Four-photon Rabi model with a Kerr term: which of two sectors lies lower

A doublet (σz = ±1, σ₊ = σ₋† = |↑⟩⟨↓|) couples to an untruncated oscillator a. In units of a's quantum,
H = a†a + 0.5σz + 0.1a†²a² + 0.02(a⁴ + a†⁴)(σ₊ + σ₋).
E₁ is the lowest energy among the states that H connects to |0,↓⟩ (no quanta), and E₂ the same for |0,↑⟩. Enclose E₂ − E₁.

Bounds are rounded outwards (lower ones down, upper ones up), and pivots are rounded down. Gaps come from the printed numbers.

First sector. a⁴σ₊ annihilates |0,↓⟩, and a†⁴σ₊ and a†⁴σ₋ alternately generate |0,↓⟩, |4,↑⟩, |8,↓⟩, |12,↑⟩, |16,↓⟩, …. In this chain d(n) = ⟨n|H|n⟩ and β(n) = ⟨n−1|H|n⟩², counting sites from 0.
|8j,↓⟩: d(2j) = 8j − 0.5 + 0.1(8j)(8j−1) = 6.4j² + 7.2j − 0.5, β(2j) = 0.0004(8j)(8j−1)(8j−2)(8j−3).
|8j+4,↑⟩: d(2j+1) = (8j+4) + 0.5 + 0.1(8j+4)(8j+3) = 6.4j² + 13.6j + 5.7, β(2j+1) = 0.0004(8j+4)(8j+3)(8j+2)(8j+1).
Thus d = −0.5, 5.7, 13.1, 25.7, 39.5, 58.5, 78.7, 104.1, … and β = 0, 0.0096, 0.672, 4.752, 17.472, 46.512, 102.0096, 196.56, ….

Second sector. a⁴σ₋ annihilates |0,↑⟩, and a†⁴σ₋ and a†⁴σ₊ alternately generate |0,↑⟩, |4,↓⟩, |8,↑⟩, |12,↓⟩, |16,↑⟩, ….
|8j,↑⟩: d(2j) = 8j + 0.5 + 0.1(8j)(8j−1) = 6.4j² + 7.2j + 0.5, β(2j) = 0.0004(8j)(8j−1)(8j−2)(8j−3).
|8j+4,↓⟩: d(2j+1) = (8j+4) − 0.5 + 0.1(8j+4)(8j+3) = 6.4j² + 13.6j + 4.7, β(2j+1) = 0.0004(8j+4)(8j+3)(8j+2)(8j+1).
Thus d = 0.5, 4.7, 14.1, 24.7, 40.5, 57.5, 79.7, 103.1, … and β = 0, 0.0096, 0.672, 4.752, 17.472, 46.512, 102.0096, 196.56, ….

In the first sector, ψ = (50, −1) has Σψ² = 2501 and Σdψ² = −1250 + 5.7 = −1244.3, and the links subtract 2(50√0.0096) ≥ 9.7, so ⟨H⟩ ≤ (−1244.3 − 9.7)/2501 ≤ −0.501. For any weight q > 0, a link can lower the energy by at most qψ(n)² + (β/q)ψ(n−1)², by a completed square. So H ≥ diag R, with R(n) = d(n) − q(n) − β(n+1)/q(n+1) and q(0) = 0. In the second sector, q(2j) = 0.08(8j)(8j−1) and q(2j+1) = 0.08(8j+4)(8j+3) give
R(2j) = 6.4j² + 7.2j + 0.5 − 0.08(8j)(8j−1) − 0.005(8j+2)(8j+1) = 0.96j² + 7.72j + 0.49,
R(2j+1) = 6.4j² + 13.6j + 4.7 − 0.08(8j+4)(8j+3) − 0.005(8j+6)(8j+5) = 0.96j² + 8.68j + 3.59.
Beyond site 3, R(n) ≥ R(4) = 19.77 ≥ x = 0.496, so there the pivots of H − x, eliminated inwards by p(n) = d(n) − x − β(n+1)/p(n+1), are at least q(n). From q(4) = 19.2, rounding down:
p(3): 24.204 − 17.472/19.2 → 23.294
p(2): 13.604 − 4.752/23.294 → 13.399
p(1): 4.204 − 0.672/13.399 → 4.153
p(0): 0.004 − 0.0096/4.153 → 0.001
All are positive, so E₂ ≥ 0.496 > −0.501 ≥ E₁.

Conversely, for E₂, ψ = (50, −1) has Σψ² = 2501 and Σdψ² = 1250 + 4.7 = 1254.7, and the links subtract 2(50√0.0096) ≥ 9.7, so ⟨H⟩ ≤ (1254.7 − 9.7)/2501 ≤ 0.498. For E₁, q(2j) = 0.08(8j)(8j−1) and q(2j+1) = 0.08(8j+4)(8j+3) give
R(2j) = 6.4j² + 7.2j − 0.5 − 0.08(8j)(8j−1) − 0.005(8j+2)(8j+1) = 0.96j² + 7.72j − 0.51,
R(2j+1) = 6.4j² + 13.6j + 5.7 − 0.08(8j+4)(8j+3) − 0.005(8j+6)(8j+5) = 0.96j² + 8.68j + 4.59.
Beyond site 3, R(n) ≥ R(4) = 18.77 ≥ x = −0.503, and from q(4) = 19.2:
p(3): 26.203 − 17.472/19.2 → 25.293
p(2): 13.603 − 4.752/25.293 → 13.415
p(1): 6.203 − 0.672/13.415 → 6.152
p(0): 0.003 − 0.0096/6.152 → 0.001
Hence 0.997 ≤ E₂ − E₁ ≤ 0.498 + 0.503 = 1.001.

With more digits, and the two gaps' sum relative to the splitting of about 0.999:
last site kept | E₁ | E₂ | both gaps/splitting | decided | time
1 | [−0.501587, −0.501548] | [0.497631, 0.497716] | 1.2e-4 | yes | 10 ms
2 | [−0.50156086, −0.50156042] | [0.49768742, 0.49768837] | 1.4e-6 | yes | 10 ms
3 | [−0.5015606045, −0.5015605983] | [0.497687948, 0.497687965] | 2.3e-8 | yes | 9 ms
So 0.999248546 ≤ E₂ − E₁ ≤ 0.999248570 from the last row, against 1 without the coupling. The last row's upper states have ⟨a†a⟩ ≈ 0.00102 and ⟨σz⟩ ≈ −0.999, against ⟨a†a⟩ ≈ 0.00224 and ⟨σz⟩ ≈ 0.999 (uncertified).

With the couplings scaled by λ:
λ | E₂ − E₁
0.25 | [0.9999, 1.0000]
0.5 | [0.9998, 0.9999]
0.75 | [0.9995, 0.9996]
1 | [0.9992, 0.9993]
1.25 | [0.9988, 0.9989]
1.5 | [0.9982, 0.9983]
2 | [0.9968, 0.9969]